Ground-state bootstrap of a soft mode with two components

On the whole of ℝ², with ħ = 1, H = ½(p_x² + p_y²) + V and
  V = (x² + y²) + 0.5(x² + y²)² − 0.5x²y² + 0.5(x + y) − x².
Bound the ground energy E₀ on both sides.

Bounds, including derived ones, are rounded outwards (lower ones down, upper ones up). Widths and growth factors come from the printed numbers, and keep two significant digits.

Expanded, V = 0.5x⁴ + 0.5x²y² + 0.5y⁴ + y² + 0.5x + 0.5y. The partial derivatives of V are
  V_x = 2x³ + xy² + 0.5
  V_y = x²y + 2y³ + 2y + 0.5
Stationarity, ⟨[H, O]⟩ = 0, gives
  O = xp_x: ⟨p_x²⟩ = 2⟨x⁴⟩ + ⟨x²y²⟩ + 0.5⟨x⟩
  O = yp_y: ⟨p_y²⟩ = ⟨x²y²⟩ + 2⟨y⁴⟩ + 2⟨y²⟩ + 0.5⟨y⟩
  O = p_x: 2⟨x³⟩ + ⟨xy²⟩ + 0.5 = 0
  O = p_y: ⟨x²y⟩ + 2⟨y³⟩ + 2⟨y⟩ + 0.5 = 0
So E₀ = ⟨ε⟩, with ε = 1.5x⁴ + 1.5x²y² + 1.5y⁴ + 2y² + 0.75x + 0.75y.

Every state has ⟨O†O⟩ ≥ 0, and the ground state also has ⟨O†[H, O]⟩ ≥ 0, as O cannot lower its energy. For O = ∂_x + W, with a polynomial W, these are ⟨P⟩ ≥ 0 and ⟨N⟩ ≥ 0, where
  P = xV_x + W² − W_x, N = ½V_xx − 2WV_x + 0.5|∇W|², and likewise in the other variables.

From below:
  O = ∂_x + 0.3 + x − 0.3x² − 0.1y²: P₁ = 2.09x⁴ + 1.06x²y² + 0.01y⁴ − 0.6x³ − 0.2xy² + 0.82x² − 0.06y² + 1.7x − 0.91
  O = ∂_y + 0.3 + 1.7y − 0.1x² − 0.1y²: P₂ = 0.01x⁴ + 1.02x²y² + 2.01y⁴ − 0.34x²y − 0.34y³ − 0.06x² + 4.83y² + 1.72y − 1.61
  ε − 0.5P₁ − 0.5P₂ = 0.45x⁴ + 0.46x²y² + 0.49y⁴ + 0.3x³ + 0.17x²y + 0.1xy² + 0.17y³ − 0.38x² − 0.385y² − 0.1x − 0.11y + 1.26
This equals 1.08 + vᵀGv, where the positive pivots of G's Gaussian elimination show that it is a sum of squares:
  v = (y², x², y, x, 1), G = [0.49, 0.23, 0.085, 0.05, −0.23; 0.23, 0.45, 0.085, 0.15, −0.24; 0.085, 0.085, 0.075, 0, −0.055; 0.05, 0.15, 0, 0.1, −0.05; −0.23, −0.24, −0.055, −0.05, 0.18], pivots ≈ 0.49, 0.34, 0.054, 0.036, 0.0059
Hence E₀ ≥ 1.08.

From above:
  O = ∂_x + 2x: N₃ = −8x⁴ − 4x²y² + 3x² + 0.5y² − 2x + 2
  O = ∂_y + 2.2y: N₄ = −4.4x²y² − 8.8y⁴ + 0.5x² − 5.8y² − 2.2y + 3.42
  −ε − 0.27N₃ − 0.24N₄ + 0.14V_x + 0.07V_y = 0.66x⁴ + 0.636x²y² + 0.612y⁴ + 0.28x³ + 0.07x²y + 0.14xy² + 0.14y³ − 0.93x² − 0.743y² − 0.21x − 0.082y − 1.2558
This equals −1.67 + vᵀGv:
  v = (y², x², y, x, 1), G = [0.612, 0.318, 0.07, 0.07, −0.382; 0.318, 0.66, 0.035, 0.14, −0.484; 0.07, 0.035, 0.021, 0, −0.041; 0.07, 0.14, 0, 0.038, −0.105; −0.382, −0.484, −0.041, −0.105, 0.4142], pivots ≈ 0.61, 0.49, 0.013, 0.0037, 0.011
Hence E₀ ≤ 1.67.

Give weight 1 to x and y and weight 2 to each momentum. Both conditions, for all O up to a total weight, and stationarity, for products of two such O, form a semidefinite program in the moments. Its least and greatest ⟨H⟩ bound E₀, and its duals are checked exactly. The width between the bounds is relative to the zero-point energy, E₀ − min V ≈ 1.61.

constraints | free moments | lower | upper | width | seconds
⟨V⟩ with position moments only | 14 | −0.2877 | none | — | 0.009
weight 2, without ⟨O†[H, O]⟩ ≥ 0 | 11 | 1.13 | none | — | 0.01
weight 2 (8 operators) | 17 | 1.13 | 1.65 | 0.32 | 0.02
weight 3 (16 operators) | 35 | 1.3202 | 1.340 | 0.012 | 0.06
weight 4 (30 operators) | 52 | 1.3224908 | 1.32278 | 1.8×10⁻⁴ | 0.3
weight 5 (50 operators) | 85 | 1.32249971 | 1.32249998 | 1.7×10⁻⁷ | 2

Trial states give E₀ ≤ 1.3237 (Hartree product) and E₀ ≤ 1.32249974 (44 oscillator states a variable). The bootstrap's upper bound passes the first at weight 4.

With constraints left out at weight 4, each bound's distance from the opposite end of the best interval, [1.32249971, 1.32249974], grows by the factor in brackets:

restriction | lower | upper
momenta appear in no product | 1.3161 (×720) | 1.65 (×1200)
no product of two momenta | 1.322430 (×7.8) | 1.32294 (×1.6)
no O above weight 2 mixes variables | 1.3209 (×180) | 1.3269 (×16)
⟨O†O⟩ only without momenta | 1.18 (×16000) | 1.359 (×130)
⟨O†[H, O]⟩ ≥ 0 only to weight 3, stationarity kept | 1.3211 (×160) | 1.3395 (×61)

The same constraints bound other means. The further columns are uncertified.

mean of | certified at weight 4 | a loose optimum at weight 2, without ⟨O†[H, O]⟩ ≥ 0 | Hartree product state
x | [−0.23385, −0.23333] | −0.17 | −0.23
y | [−0.13060, −0.13053] | −0.12 | −0.13
x² | [0.38600, 0.38659] | 0.46 | 0.39
y² | [0.27072, 0.27082] | 0.30 | 0.27
xy | [0.02856, 0.02868] | 0.017 | 0.030
x⁴ | [0.39470, 0.39520] | 0.26 | 0.39
p_x² | [0.77310, 0.77370] | 0.58 | 0.77

The covariance of x and y is in [−0.00199, −0.00177], so they are anticorrelated. The variance of y is at least 0.253, so the dipole sum rule makes its polarizability at least 4 × 0.253² ≥ 0.256. The harmonic approximation min V + ½Σω, with min V ≈ −0.2876 and ω ≈ 1.482, 1.666, gives 1.2864, which is provably too low.